Bounds on the addition energy of a 12-site piece of the triangular lattice in the Hubbard model

The sites, with one orbital each, lie on a triangular grid:

   1   2       3
 4       5   6   7
   8   9      10
11  12

The 16 nearest-neighbour bonds are 1–2, 5–6–7, 8–9, 11–12, 1–4, 2–5, 3–6, 3–7, 4–8, 5–9, 6–10, 7–10, 8–11, 8–12 and 9–12. The Hamiltonian is H = −t Σ hᵢⱼ + U Σ nᵢ↑nᵢ↓, where hᵢⱼ = Σσ (c†ᵢσ cⱼσ + h.c.) hops along a bond. Here t = 1 and U = 4, so energies are in units of t.

E(N) is the lowest energy of this finite lattice model with N electrons and any spin. We bound Δ = E(9) + E(7) − 2E(8).

Bounds are rounded outwards (lower ones down, upper ones up). Differences and percentages come from the printed numbers.

The one-electron levels are −2.883, −2.633, −1.557, −1.069, −0.090, 0, 0.465, 1, 1.343, 1.444, 1.715 and 2.266, so eight free electrons close a shell below a gap of 0.979. Site by site, the frontier orbitals are (0.39, −0.13, 0.13, 0.54, −0.52, −0.05, 0.20, 0.19, −0.38, 0.13, 0.11, −0.07) at −1.069 and (0.13, 0.44, 0.02, −0.43, −0.09, −0.04, 0.04, −0.17, −0.41, 0.02, 0.59, 0.22) at −0.090.

energy | N = 7 | N = 8 | N = 9 | second difference
free electrons | −15.215 | −16.284 | −16.374 | 0.979
least interaction energy | 0 | 0 | 0 | 0
best determinant found (upper bounds) | −11.386 | −10.891 | −10.323 | 0.073
Lanczos vector (upper bounds) | −12.499 | −12.366 | −11.823 | 0.410

The Lanczos vectors have spins 1/2, 0 and 1/2. To prove Δ > 0, lower bounds on E(7) and E(9) must add up to more than 2×(−12.366) = −24.732. For each N we minimize ⟨H⟩ over moments for which ⟨A†B⟩ is a positive semidefinite matrix and ⟨A†(Σnᵢ − N)⟩ = 0, averaging over the symmetry (3↔10), and verify the dual solution in interval arithmetic. For N = 7 and 9 every multiplet has a member with total Sᶻ = ½, so that is fixed too. Rung 0 draws A and B from 1, cᵢσ, nᵢ, nᵢ↑nᵢ↓, cᵢ↑cᵢ↓ and the spins Sᵢ, and each later rung adds a family, all together with adjoints, spin-rotated images and i ↔ j.

rung | added | most moments | seconds | E(7) ≥ | E(8) ≥ | E(9) ≥ | Δ ≥ | Δ ≤
0 | – | 758 | 1.1 | −15.215 | −16.284 | −16.374 | −6.857 | 8.246
1 | nᵢ↓cᵢ↑ on the 12 sites | 1092 | 1.7 | −13.203 | −13.311 | −12.946 | −1.417 | 2.300
2 | Sᶻᵢcⱼ↑ + S⁻ᵢcⱼ↓ on the 16 bonds | 2854 | 18 | −12.729 | −12.684 | −12.229 | −0.226 | 1.046

No rung decides the sign of Δ, which the trial states put at 0.410. The last brackets on the three energies are 0.230, 0.318 and 0.406 wide, which makes that on Δ 1.272 wide, or 310% of the trial states' |Δ|.

Rung 2 gives these bounds when it is told less about the sector.

rung 2 with | E(7) ≥ | E(8) ≥ | E(9) ≥ | Δ ≥ | Δ ≤
no condition on Sᶻ | −12.782 | −12.684 | −12.265 | −0.315 | 1.046
only ⟨Σnᵢ⟩ = N | −12.782 | −12.684 | −12.265 | −0.315 | 1.046

These are some of the last rung's uncertified moments, with the symmetry-averaged trial states' in brackets.

moment | N = 7 | N = 8 | N = 9
⟨n₁⟩ | 0.657 (0.665) | 0.814 (0.851) | 0.848 (0.855)
⟨n₂⟩ | 0.674 (0.693) | 0.755 (0.749) | 0.807 (0.755)
⟨n₃⟩ | 0.423 (0.424) | 0.506 (0.442) | 0.789 (0.853)
⟨n₄⟩ | 0.648 (0.644) | 0.809 (0.836) | 0.847 (0.841)
⟨n₅⟩ | 0.693 (0.705) | 0.802 (0.847) | 0.834 (0.845)
⟨n₆⟩ | 0.609 (0.606) | 0.624 (0.622) | 0.666 (0.683)
⟨n₇⟩ | 0.578 (0.580) | 0.596 (0.597) | 0.647 (0.683)
Σ⟨nᵢ↑nᵢ↓⟩ | 0.362 (0.420) | 0.507 (0.607) | 0.598 (0.694)

Around other electron numbers, rung 2 gives:

N | E(N) ≥ | E(N) ≤ | Δ ≥ | trial Δ | Δ ≤
4 | −9.934 | −9.854 | – | – | –
5 | −11.317 | −11.211 | 0.153 | 0.461 | 0.673
6 | −12.335 | −12.107 | 0.168 | 0.504 | 0.960
7 | −12.729 | −12.499 | −0.021 | 0.525 | 0.985
8 | −12.684 | −12.366 | −0.226 | 0.410 | 1.046
9 | −12.229 | −11.823 | −0.496 | 0.331 | 1.143
10 | −11.458 | −10.949 | −0.428 | 0.693 | 1.711
11 | −10.097 | −9.382 | −0.969 | 0.246 | 1.676
12 | −8.275 | −7.569 | – | – | –